A Delsarte–Yudin test of a cyclic code of length 12 and dimension 6 over GF(2) as a ground state of 1/r on S¹¹

N = 64 classical particles lie on the unit sphere in ℝ¹², and r is the chord between two. The energy E sums 1/r over all 2016 pairs, and E₀ is its minimum. The candidate is the sequences of length 12 over GF(2) that obey the linear recurrence with characteristic polynomial z⁶ + z⁵ + z⁴ + z² + z + 1, with each symbol replaced by ±1 and the whole vector normalized.

Bounds are rounded outwards (lower ones down, upper ones up). Unlike other decimals, differences from a bound (also as percentages) use its printed value, and shares of the slack are rounded so that they add up.

Words that differ in w places have the inner product 1 − (1/6)w. The code is linear, and listing it gives each word's partners as 4 at w = 3, 3 at w = 4, 12 at w = 5, 24 at w = 6, 12 at w = 7, 3 at w = 8, 4 at w = 9, 1 at w = 12.

With t = x·y = 1 − r²/2, a pair has f(t) = 1/(2 − 2t)^(1/2). The zonal polynomials of S¹¹ are P₁ = t, P₂ = (12t² − 1)/11, P₃ = (14t³ − 3t)/11, P₄ = (224t⁴ − 84t² + 3)/143, … Decimals are calculated from unrounded values, and then rounded.
t | partners n | f | P₂ | P₃ | P₄
−1 | 1 | 0.5 | 1 | −1 | 1
−1/2 | 4 | 0.5773503 | 2/11 | −1/44 | −4/143
−1/3 | 3 | 0.6123724 | 1/33 | 13/297 | −289/11583
−1/6 | 12 | 0.6546537 | −2/33 | 47/1188 | 68/11583
0 | 24 | 0.7071068 | −1/11 | 0 | 3/143
1/6 | 12 | 0.7745967 | −2/33 | −47/1188 | 68/11583
1/3 | 3 | 0.8660254 | 1/33 | −13/297 | −289/11583
1/2 | 4 | 1 | 2/11 | 1/44 | −4/143
So E/N = ½ Σ n f = 22.68308. The candidate's structure factors S_k = 1 + Σ n P_k are S₁ = 0, S₂ = 0, S₃ = 0, S₄ = 8768/3861, so it's a 3-design. Any configuration's S_k are sums of squares, and for h = Σ c_k P_k,
2E/N = 64c₀ − h(1) + Σ n (f − h) + Σ_(k≥1) c_k S_k.
A bound needs h ≤ f and c₁, c₂, … ≥ 0.

In an ideal 3-design, the 63 partners would have Σt = −1, Σt² = 13/3, Σt³ = −1. Gauss quadrature puts them at the roots of 153t² + 33t − 10, that is at −0.3853, 0.1696, with weights 21.06, 41.94. Let h touch f nearby. The divided differences of f at −2/5, −2/5, 1/5, 1/5 are
order 0: 0.5976143, 0.5976143, 0.7905694, 0.7905694
order 1: 0.2134337, 0.3215919, 0.4941059
order 2: 0.1802636, 0.2875234
order 3: 0.1787663
Newton's products expand as
t + 2/5 = 2/5 + P₁
(t + 2/5)² = 73/300 + (4/5) P₁ + (11/12) P₂
(t + 2/5)²(t − 1/5) = 9/500 + (3/14) P₁ + (11/20) P₂ + (11/14) P₃
So h = 0.7300697 + 0.3959516 P₁ + 0.2635631 P₂ + 0.1404592 P₃. The slack f − h = (t + 2/5)²(t − 1/5)² f⁽⁴⁾(ξ)/24 is nonnegative, like every derivative of f. Hence E₀/N ≥ (64c₀ − h(1))/2 ≈ (64 × 0.7300697 − 1.530044)/2, and
22.5972 ≤ E₀/N ≤ 22.6831.

These bounds differ by 0.0859, which is 19% of the 0.441 saved over random positions. Of the slack, 24.9% comes from t = −1, 1.2% from t = −1/2, 0.3% from t = −1/3, 6.9% from t = −1/6, 13.9% from t = 0, 0.5% from t = 1/6, 3.7% from t = 1/3 and 48.6% from t = 1/2. The candidate is not a ground state: numerical descent reaches a verified E/N ≤ 22.6058, which is below the candidate's E/N by 0.0773, or 90% of the gap. So 22.5972 ≤ E₀/N ≤ 22.6058.

Lower degrees give 22.09 (degree 1, contacts at −0.016) and 22.42 (degree 2, contacts at −1, 0.054).